Testing whether energies add for a hindered plane rotor

(a) A plane rotor has H = −d²/dθ² + V with V = 2 cos θ + 9 cos 2θ − (1/2) cos 3θ, on 2π-periodic functions and in units of its rotational constant. E₀ is its lowest energy. The ground state has no node, so work among states even in θ. With c = cos θ ∈ [−1, 1], V = −2c³ + 18c² + 7c/2 − 9. Let e₁ and e₂ be the corresponding energies with V replaced by V₁ = 18c² and by V₂ = −2c³ + 7c/2 − 9. Prove or refute the claim E₀ ≥ e₁ + e₂.
(b) As in (a), with V = 9 cos θ + 9 cos 2θ − (1/2) cos 3θ (which becomes −2c³ + 18c² + 21c/2 − 9) and V₂ = −2c³ + 21c/2 − 9.

Bounds are rounded outwards (lower ones down, upper ones up). Percentages and bounds on e₁ + e₂ come from the rounded numbers as printed.

(a) Adding the two Hamiltonians counts the kinetic energy twice, so the claim is not automatic. For real W(θ), integrating ‖ψ′ + Wψ‖² by parts gives H = A†A + U, with A = d/dθ + W and U = V + W′ − W². As A†A ≥ 0, H ≥ inf U, and a number lies under U if the difference can be written with no negative term.

For V₁. Take ψ = 1 − 5c²/3 + 2c⁴/3, so that ψ′ = (10c/3 − 8c³/3) sin θ. Averaging over the normalized measure, ⟨cⁿ⁺²⟩/⟨cⁿ⟩ = (n + 1)/(n + 2) and odd moments vanish, so ⟨c²⟩ = 1/2, ⟨c⁴⟩ = 3/8, ⟨c⁶⟩ = 5/16, ⟨c⁸⟩ = 35/128 and ⟨c¹⁰⟩ = 63/256. Then
  norm = ⟨4c⁸/9 − 20c⁶/9 + 37c⁴/9 − 10c²/3 + 1⟩ = 35/288 − 25/36 + 37/24 − 5/3 + 1 = 29/96
  kinetic = ⟨−64c⁸/9 + 224c⁶/9 − 260c⁴/9 + 100c²/9⟩ = −35/18 + 70/9 − 65/6 + 50/9 = 5/9
  potential = ⟨8c¹⁰ − 40c⁸ + 74c⁶ − 60c⁴ + 18c²⟩ = 63/32 − 175/16 + 185/8 − 45/2 + 9 = 21/32
and e₁ ≤ (5/9 + 21/32)/(29/96) = 349/87 < 4.02.

For V₂. Take ψ = 1 − c, so that ψ′ = sin θ. Averaging over the normalized measure, ⟨cⁿ⁺²⟩/⟨cⁿ⟩ = (n + 1)/(n + 2) and odd moments vanish, so ⟨c²⟩ = 1/2 and ⟨c⁴⟩ = 3/8. Then
  norm = ⟨c² − 2c + 1⟩ = 1/2 + 1 = 3/2
  kinetic = ⟨−c² + 1⟩ = −1/2 + 1 = 1/2
  potential = ⟨−2c⁵ + 4c⁴ + 3c³/2 − 16c² + 43c/2 − 9⟩ = 3/2 − 8 − 9 = −31/2
and e₂ ≤ (1/2 − 31/2)/(3/2) = −10.

For V. With W = (bc + a) sin θ, U = b²c⁴ + (2ab − 2)c³ + (a² − b² + 2b + 18)c² + (−2ab + a + 7/2)c − a² − b − 9, and inf U is largest near a = −0.429 and b = −3.75. For W = (−18c/5 − 2/5) sin θ,
  W′ = −36c²/5 − 2c/5 + 18/5 and W² = −324c⁴/25 − 72c³/25 + 64c²/5 + 72c/25 + 4/25
  U = 324c⁴/25 + 22c³/25 − 2c² + 11c/50 − 139/25
  U + 35/6 = (c + 1/3)²[(324/25)(c − 97/324)² + 4631/8100] + (109/1350 − 11c/150) ≥ 0
so E₀ ≥ −35/6 > −5.84.

So e₁ + e₂ ≤ −5.98 < −5.84 ≤ E₀, and the claim is true here. Numerically (uncertified) e₁ ≈ 3.967, e₂ ≈ −10.044 and E₀ ≈ −5.166, so the sum is off by 23% of the zero-point energy (4.00).

(b) For V₁. Take ψ = 1 − c², so that ψ′ = 2c sin θ. Averaging over the normalized measure, ⟨cⁿ⁺²⟩/⟨cⁿ⟩ = (n + 1)/(n + 2) and odd moments vanish, so ⟨c²⟩ = 1/2, ⟨c⁴⟩ = 3/8 and ⟨c⁶⟩ = 5/16. Then
  norm = ⟨c⁴ − 2c² + 1⟩ = 3/8 − 1 + 1 = 3/8
  kinetic = ⟨−4c⁴ + 4c²⟩ = −3/2 + 2 = 1/2
  potential = ⟨18c⁶ − 36c⁴ + 18c²⟩ = 45/8 − 27/2 + 9 = 9/8
and e₁ ≤ (1/2 + 9/8)/(3/8) = 13/3 < 4.34.

For V₂. Take ψ = 1 − 3c/2, so that ψ′ = (3/2) sin θ. Averaging over the normalized measure, ⟨cⁿ⁺²⟩/⟨cⁿ⟩ = (n + 1)/(n + 2) and odd moments vanish, so ⟨c²⟩ = 1/2 and ⟨c⁴⟩ = 3/8. Then
  norm = ⟨9c²/4 − 3c + 1⟩ = 9/8 + 1 = 17/8
  kinetic = ⟨−9c²/4 + 9/4⟩ = −9/8 + 9/4 = 9/8
  potential = ⟨−9c⁵/2 + 6c⁴ + 173c³/8 − 207c²/4 + 75c/2 − 9⟩ = 9/4 − 207/8 − 9 = −261/8
and e₂ ≤ (9/8 − 261/8)/(17/8) = −252/17 < −14.82.

For V. With W = ac² sin θ, U = a²c⁶ − a²c⁴ + (3a − 2)c³ + 18c² + (21/2 − 2a)c − 9, and inf U is largest near a = 5.25. For W = 5c² sin θ,
  W′ = 15c³ − 10c and W² = 25c⁴ − 25c⁶
  U = 25c⁶ − 25c⁴ + 13c³ + 18c² + c/2 − 9
  U + 73/8 = 25c⁶ − 25c⁴ + 13c³ + 18c² + c/2 + 1/8 = (1/2)(c + 1/2)² + c²(c + 4/5)²[25(c − 4/5)² + 7] + c²(9c/5 + 139/50) ≥ 0
so E₀ ≥ −73/8 > −9.13.

So e₁ + e₂ ≤ −10.48 < −9.13 ≤ E₀, and the claim is true here. Numerically (uncertified) e₁ ≈ 3.967, e₂ ≈ −15.790 and E₀ ≈ −6.617, so the sum is off by 135% of the zero-point energy (3.87).